Ground-space overlaps and the gap of a 4-state chain with a matrix-product ground state

On an infinite chain with the states |0⟩, |1⟩, |2⟩, |3⟩, Ω has amplitudes ⋯A(s₁)A(s₂)⋯, where
A(0) = [[0,1], [1,−1]]
A(1) = [[1,0], [0,0]]
A(2) = [[1,−1], [1,0]]
A(3) = [[1,0], [0,−1]]
In H = Σhᵢ, each h projects 2 adjacent sites on the kernel of their density matrix in Ω. Bound the bulk gap Δ.

All bounds are rounded outwards (lower ones down, upper ones up). Percentages come from the printed bounds.

The entries of A(s₁)A(s₂) give the 2-site states that occur in Ω:
(1,1): |00⟩ + |02⟩ + |11⟩ + |12⟩ + |13⟩ − |20⟩ + |21⟩ + |23⟩ + |31⟩ + |32⟩ + |33⟩
(1,2): −|00⟩ − |03⟩ + |10⟩ − |12⟩ + 2|20⟩ − |22⟩ + |23⟩ + |30⟩ − |32⟩
(2,1): −|00⟩ + |01⟩ + |03⟩ + |21⟩ + |22⟩ + |23⟩ − |30⟩ − |32⟩
(2,2): 2|00⟩ − |02⟩ + |03⟩ + |20⟩ − |22⟩ + |30⟩ + |33⟩
They span 4 of 16 dimensions. Products of length 1 span all 2×2 matrices and 2 sites have exactly 4 zero-energy states. So on any longer stretch those differ only by their end indices, and Ω is the infinite chain's only one.

Lower bounds. Let εₘ be the least nonzero level of m consecutive terms with open ends. Terms more than 1 apart commute, so their products are ≥ 0, and ‖h‖ ≤ 1. Squaring the block and adding its translates, as Knabe did, then gives Δ ≥ (mεₘ − 1)/(m − 1). Gosset and Mozgunov's weights j(m + 1 − j) on the terms give (25/21)(ε₄ − 1/5) at m = 4. A semidefinite program also finds a γ for which H² − γH splits into positive m-term pieces and positive distant products, so Δ ≥ γ.
m | largest matrix | εₘ ≥ | Knabe | Gosset–Mozgunov | unknowns in the program | γ | seconds
2 | 64 | 0.4325 | none | none | 78 | 0.244 | 0.05
3 | 256 | 0.4193 | 0.128 | 0.165 | 1830 | 0.3489 | 4
4 | 1024 | 0.3982 | 0.1976 | 0.235 | – | not run | 1

The transfer map E(X) = ΣA(s)XA(s)ᵀ is [[3,−1,−1,2], [1,−1,0,−1], [1,0,−1,−1], [2,−1,−1,2]] on X₁₁,X₁₂,X₂₁,X₂₂. From (x + 1)(x³ − 4x² − 3x + 4) = 0 its top eigenvalue is λ = 4.471, with left eigenvector L = [[1,−0.3882], [−0.3882,1.124]] and right R = [[1,0.04088], [0.04088,0.7763]]. The next in modulus is −1.21, so the correlation length is 0.765.

Inner products of n-site ground states are entries of Eⁿ:
E²: [[11,−4,−4,12], [0,1,0,1], [0,0,1,1], [8,−3,−3,10]]
E³: [[49,−19,−19,54], [3,−2,−1,1], [3,−1,−2,1], [38,−15,−15,42]]
E⁴: [[217,−84,−84,244], [8,−2,−3,11], [8,−3,−2,11], [168,−65,−65,190]]
E⁵: [[971,−377,−377,1090], [41,−17,−16,43], [41,−16,−17,43], [754,−293,−293,846]]
They fix δ = ‖G_XY G_YZ − G_XYZ‖, where G projects on the zero-energy states of adjacent stretches X, Y, Z. Following Fannes, Nachtergaele and Werner, cover the chain by blocks XY of m terms, s = |X| = |Z| sites apart. Each is at least εₘ(1 − G), and those projectors add up to an operator with gap at least 1 − 2δ. Averaging over the s placements gives Δ ≥ (s/m)εₘ(1 − 2δ):
2+1+2 sites: δ ≤ 0.53, no bound
2+2+2 sites: δ ≤ 0.0893, Δ ≥ (2/3)·0.4193·0.8214 ≥ 0.229
3+2+3 sites: δ ≤ 0.0858, Δ ≥ (3/4)·0.3982·0.8284 ≥ 0.247
Nachtergaele's martingale method instead sorts an excitation by the leftmost site Z at which it leaves the ground space. If YZ has n sites and m terms, X is infinite and δ√n < 1, then Δ ≥ εₘ(1 − δ√n)²/m:
∞+2+1 sites: δ ≤ 0.0892, δ√3 ≤ 0.155, Δ ≥ 0.4325·0.845²/2 ≥ 0.154
∞+3+1 sites: δ ≤ 0.0306, δ√4 ≤ 0.062, Δ ≥ 0.4193·0.938²/3 ≥ 0.122
∞+4+1 sites: δ ≤ 0.00704, δ√5 ≤ 0.016, Δ ≥ 0.3982·0.984²/4 ≥ 0.0963

One site has density matrix [[0.395,−0.0403,−0.0403,0.0968], [−0.0403,0.122,0.0694,0.123], [−0.0403,0.0694,0.252,0.0291], [0.0968,0.123,0.0291,0.231]]. A single mode Σₓe^(ikx)(Oₓ − ⟨O⟩)Ω is orthogonal to Ω, so Δ is at most its energy f/S, where f and S are the Fourier sums over all x of ⟨O₀†HOₓ⟩ and of the connected Cₓ = ⟨O₀†Oₓ⟩. Cₓ and S come from unrounded values. The 9 best distinct bounds from the |s⟩⟨t|, with k the best multiple of π/2 or π/3 for each O:
O | ⟨O⟩ | C₀, C₁, C₂ | f | k | S | Δ ≤
|0⟩⟨0| | 0.395 | 0.239, 0.0616, 0.00941 | 0.308 + 0.101 cos k | 0 | 0.385 | 1.07
|0⟩⟨1| | −0.0403 | 0.120, −0.00205, 0.000697 | 0.14473 + 0.022071 cos k | π | 0.12486 | 0.983
|0⟩⟨2| | −0.0403 | 0.250, −0.0348, −0.00649 | 0.2847 − 0.02108 cos k | π | 0.3089 | 0.990
|0⟩⟨3| | 0.0968 | 0.222, −0.0382, 0.0119 | 0.273 − 0.0307 cos k | π | 0.327 | 0.929
|2⟩⟨0| | −0.0403 | 0.393, −0.0348, −0.00649 | 0.492 − 0.0142 cos k | π | 0.452 | 1.12
|2⟩⟨1| | 0.0694 | 0.117, 0.0111, −0.00366 | 0.1463 + 0.03267 cos k | 2π/3 | 0.1106 | 1.18
|2⟩⟨3| | 0.0291 | 0.231, −0.0244, 0.00125 | 0.307 − 0.0247 cos k | π | 0.285 | 1.17
|3⟩⟨0| | 0.0968 | 0.386, −0.0382, 0.0119 | 0.501 − 0.0136 cos k | π | 0.491 | 1.05
|3⟩⟨1| | 0.123 | 0.106, 0.0119, 0.00561 | 0.1574 + 0.01561 cos k | 0 | 0.1417 | 1.23
Optimizing a plane wave of one tensor that replaces the A's on 1, 2, 3, 4 sites (12, 48, 192, 768 parameters, 5 s) gives Δ ≤ 0.3554, 0.3517, 0.3516, 0.3516 at k = π.

So 0.3489 ≤ Δ ≤ 0.3516, a width of 0.77% of the upper bound. Overlapping blocks reach 70% of the upper bound, and the martingale method 44%.